Partition function of an Ising spin glass on a bipyramid over a 7-gon

Spins σ = ±1 on sites a to i have H = −ΣJσσ′ over 21 bonds.
J = 1: ab, ad, ae, ag, ah, bc, bi, ef, ei, fi, gh, hi
J = −1: ac, af, bh, cd, ci, de, di, fg, gi
Bound ln Z at kT = 2.

Bounds are rounded outwards (lower ones down, upper ones up), and the gaps between them come from the printed numbers.

As a trial state, keep only the tree ad, ag, ah, bi, cd, ei, fg, fi. Correlations multiply along it, with t = tanh(1/2) = 0.4621, so the other bonds' J⟨σσ⟩ are: ab via gfi, −t⁴; ac via d, t²; ae via gfi, −t⁴; af via g, t²; bc via ifgad, t⁶; bh via ifga, t⁵; ci via dagf, −t⁵; de via agfi, t⁵; di via agf, t⁴; ef via i, t²; gh via a, t²; gi via f, t²; hi via agf, −t⁴. Gibbs–Bogoliubov adds (5t² − 2t⁴ + t⁵ + t⁶)/T to 9 ln 2 + 8 ln cosh(1/2), so ln Z ≥ 7.702. Retuning the tree's correlations gives 8.089, with ad moving most, to 0.83.

If a random tree contains each bond with probability ρ, then H is the mean of tree models with couplings J/ρ, and convexity bounds ln Z from above. With the three trees
ac, ad, ag, bh, ei, fi, gh, hi
ac, ae, ah, bc, ci, di, ef, gi
ab, ad, af, bi, cd, de, fg, hi
equally likely, ln Z ≤ 9 ln 2 + 6 ln cosh(3/2) + 2 ln cosh(3/4) ≤ 11.888. Over all 35,287 spanning trees, ρ is the effective resistance: 179/497 on ab, ac, ad, ae, af, ag, ah, bi, ci, di, ei, fi, gi, hi; 30/71 on bc, bh, cd, de, ef, fg, gh. That gives 11.763.

Any n sites can hold Σρ ≤ n − 1, and within that limit the best ρ evens out |J|/ρ. The densest part is the whole graph, with Σ|J| = 21 for eight tree bonds. So ln Z ≤ 9 ln 2 + 8 ln cosh(21/16) ≤ 11.753, whatever the signs.

Splitting Z by the relative signs of some spins merges them into one, which feels the sum of their fields. Each line bounds one branch's ln Z with its own best ρ, after any constant ΣJσσ′/T among the merged spins.
a = i: field 2b − 2c + 2e + 2h; 8 ln 2 + 3 ln cosh(4/3) + 2 ln cosh(1) + 2 ln cosh(3/4) ≤ 9.0514
a = −i: field 2d − 2f + 2g; 8 ln 2 + 2 ln cosh(5/4) + 2 ln cosh(1) + 3 ln cosh(2/3) ≤ 8.3067
a = i = b: field −c + 2e + h; 1 + 7 ln 2 + ln cosh(1) + 2 ln cosh(3/4) + 3 ln cosh(2/3) ≤ 7.4248
a = i = −b: field −3c + 2e + 3h; −1 + 7 ln 2 + 2 ln cosh(3/2) + 2 ln cosh(1) + 2 ln cosh(3/4) ≤ 6.9471
a = −i = b: field c + 2d − 2f + 2g − h; 7 ln 2 + 2 ln cosh(5/4) + 4 ln cosh(1) ≤ 7.8587
a = −i = −b: field −c + 2d − 2f + 2g + h; 7 ln 2 + 2 ln cosh(5/4) + 4 ln cosh(1) ≤ 7.8587
a = i = b = d: field −2c + e + h; 1 + 6 ln 2 + ln cosh(1) + 4 ln cosh(5/8) ≤ 6.328
a = i = b = −d: field 3e + h; 1 + 6 ln 2 + ln cosh(3/2) + 3 ln cosh(2/3) ≤ 6.637
a = i = −b = d: field −4c + e + 3h; −1 + 6 ln 2 + ln cosh(2) + ln cosh(3/2) + 3 ln cosh(2/3) ≤ 5.962
a = i = −b = −d: field −2c + 3e + 3h; −1 + 6 ln 2 + 2 ln cosh(3/2) + ln cosh(1) + 2 ln cosh(3/4) ≤ 5.821
a = −i = b = d: field −e − 2f + 2g − h; 1 + 6 ln 2 + 2 ln cosh(5/4) + 2 ln cosh(1) ≤ 7.298
a = −i = b = −d: field 2c + e − 2f + 2g − h; −1 + 6 ln 2 + 2 ln cosh(5/4) + 3 ln cosh(1) ≤ 5.732
a = −i = −b = d: field −2c − e − 2f + 2g + h; 1 + 6 ln 2 + 2 ln cosh(5/4) + 3 ln cosh(1) ≤ 7.732
a = −i = −b = −d: field e − 2f + 2g + h; −1 + 6 ln 2 + 2 ln cosh(5/4) + 2 ln cosh(1) ≤ 5.298
The table sums Z over these branches and those of further splits, giving each its own retuned tree for the lower bound. The spins are picked greedily for the upper bound, in an untimed search. Gaps are relative to ln Z − 9 ln 2, which by enumeration is 2.273.
spins merged | ln Z ≥ | ln Z ≤ | gap | time
ai | 8.309 | 9.440 | 50% | 0.07 s
aib | 8.396 | 8.974 | 25% | 0.1 s
aibd | 8.451 | 8.751 | 13% | 0.2 s
aibdg | 8.487 | 8.626 | 6.1% | 0.3 s
aibdge | 8.510 | 8.511 | 0.044% | 0.04 s

Of 14 rings of 3 bonds, abc, abh, ade, aef, bci, bhi, cdi and ghi are frustrated; of 35 rings of 4 bonds, 18 are frustrated. Enumeration gives the levels −13 (×2), −9 (×14), −7 (×40), −5 (×42), … and ln Z = 8.511. Bethe's choice ρ = 1 gives 8.761, which the bounds already show to be too high. At other temperatures, without branching, ln Z is bounded as follows.
T | tree ≥ | exact | reweighted ≤
8 | 6.31 | 6.40 | 6.67
4 | 6.59 | 6.85 | 7.85
1 | 13.77 | 13.86 | 21.74
1/2 | 26.69 | 26.70 | 42.70